Six spin-polarized electrons on Haldane's sphere at 2l = 9 with V₃ repulsion

N = 6 spin-polarized electrons share the 10 orbitals of one Landau level on a sphere, a finite shell with l = 9/2. That is the value 2l = (3/2) N of the conjugate Laughlin ν = 2/3 state. With n_m the number of pairs of angular momentum 2l − m (m odd), and Haldane's pseudopotentials V_m as coefficients,
H = n₃.
Bound the ground-state energy E.

After allowing for any numerical error, bounds are rounded outwards (lower ones down, upper ones up), and the certificate's constant down. Gaps come from the printed numbers.

The 5 numbers n_m ≥ 0 sum to 15. Spread evenly over the pair states they give 4.33333, the mean energy of all 210 states. The occupations 0011111100 of the L_z orbitals give E ≤ 3.24849. An unrestricted determinant (90 ms) gives E ≤ 3.24849. The best vector in 18 occupation states (10 ms) gives E ≤ 2.60001. Gaps to the best upper bound are given as shares of the 1.73332 gained below that mean.

Minimizing ⟨H⟩ over mean n_m, under conditions that every state obeys, bounds E from below. The rank-k density multipole has the square G_k = 6 + 2 Σ R_k(m) n_m ≥ 0, where the 6j symbol in R_k(m) = 10(−1)^m{9/2 9/2 9−m; 9/2 9/2 k} makes it a polynomial in x = (9 − m)(10 − m)/49.5 − 1: R₁ = x, R₂ = (99 x² + 2 x − 33)/64. The four holes form h_m = n_m − (1/5) w_m ≥ 0 pairs in a channel of w_m states, so n₁ ≥ 17/5, n₃ ≥ 13/5, n₅ ≥ 9/5 and so on.
The G_k with k ≤ 3 leave the bound at the trivial 0.
With G₁, …, G₄ alone, the minimum 0.06206 has n₁ ≈ 6.51, n₃ ≈ 0.062069, n₅ ≈ 6.12 and n₉ ≈ 2.30, where R₄ ≈ −0.434, 0.382, −0.408, 1.000 and G₁ = G₃ = G₄ = 0. Dually, with rounded multipliers, every V_m ≥ 0.5430 + 0.7583 R₁ + 0.8607 R₃ + 1.0759 R₄, and Σ R_k n_m ≥ −3, so E ≥ 15·0.5430 − 3·2.6949 ≥ 0.06030.
With G₁, …, G₅ alone, the minimum 0.44571 has n₁ ≈ 6.41, n₃ ≈ 0.44571, n₅ = 5.4, n₇ = 33/35 and n₉ = 1.8, where R₅ ≈ −0.238, −0.121, 0.020, 0.288, −1.000 and G₁ = G₃ = G₄ = G₅ = 0. Dually, again with rounded multipliers, every V_m ≥ 0.6128 + 0.6553 R₁ + 0.5872 R₃ + 1.1514 R₄ + 0.5218 R₅, so E ≥ 15·0.6128 − 3·2.9157 ≥ 0.44490.
Each row gives the bound, and the multipole that its minimum violates most, both from unrounded n_m.
conditions | E ≥ | gap | worst multipole | time
G_k, k ≤ 3 | 0.00000 | 150% | G₄ = −6.5 | <1 ms
G_k, k ≤ 4 | 0.06206 | 146% | G₇ = −2.1 | <1 ms
G_k, k ≤ 5 | 0.44571 | 124% | all ≥ 0 | <1 ms
all G_k, holes | 2.60000 | 0.00058% | all ≥ 0 | <1 ms

A rounded certificate for the full linear program subtracts
h₃
from H, leaving the constant 2.6000000 and pair energies ≥ 0.0000000. So E ≥ 0 + 2.6000000 ≥ 2.60000.

In all, 2.60000 ≤ E ≤ 2.60001.

The mean n_m at each optimum, and the structure factor from all the unrounded n_m (uncertified):
m | x | spread evenly | linear program | best trial
1 | 0.45 | 5.67 | 5.22 | 5.36
3 | −0.15 | 4.33 | 2.60 | 2.60
5 | −0.60 | 3.00 | 4.81 | 4.62
7 | −0.88 | 1.67 | 2.17 | 1.12
9 | −1.00 | 0.33 | 0.20 | 1.31
G_k/6 for k = 1, …, 9, linear program: 0, 0.83, 0.64, 0, 0.66, 0.81, 0.58, 0.16, 0.33.
Best trial: 0.00, 0.96, 0.35, 0.37, 0.17, 1.32, 0.06, 0.62, 0.16.

With the same H and other fluxes:
2l | E ≥ | E ≤
7 | 4.50000 | 4.50001
8 | 3.66666 | 3.66667
9 | 2.60000 | 2.60001
10 | 1.36363 | 2.46749
The cusp E(8) + E(10) − 2E(9) lies between −0.16973 and 0.93416, which leaves its sign open.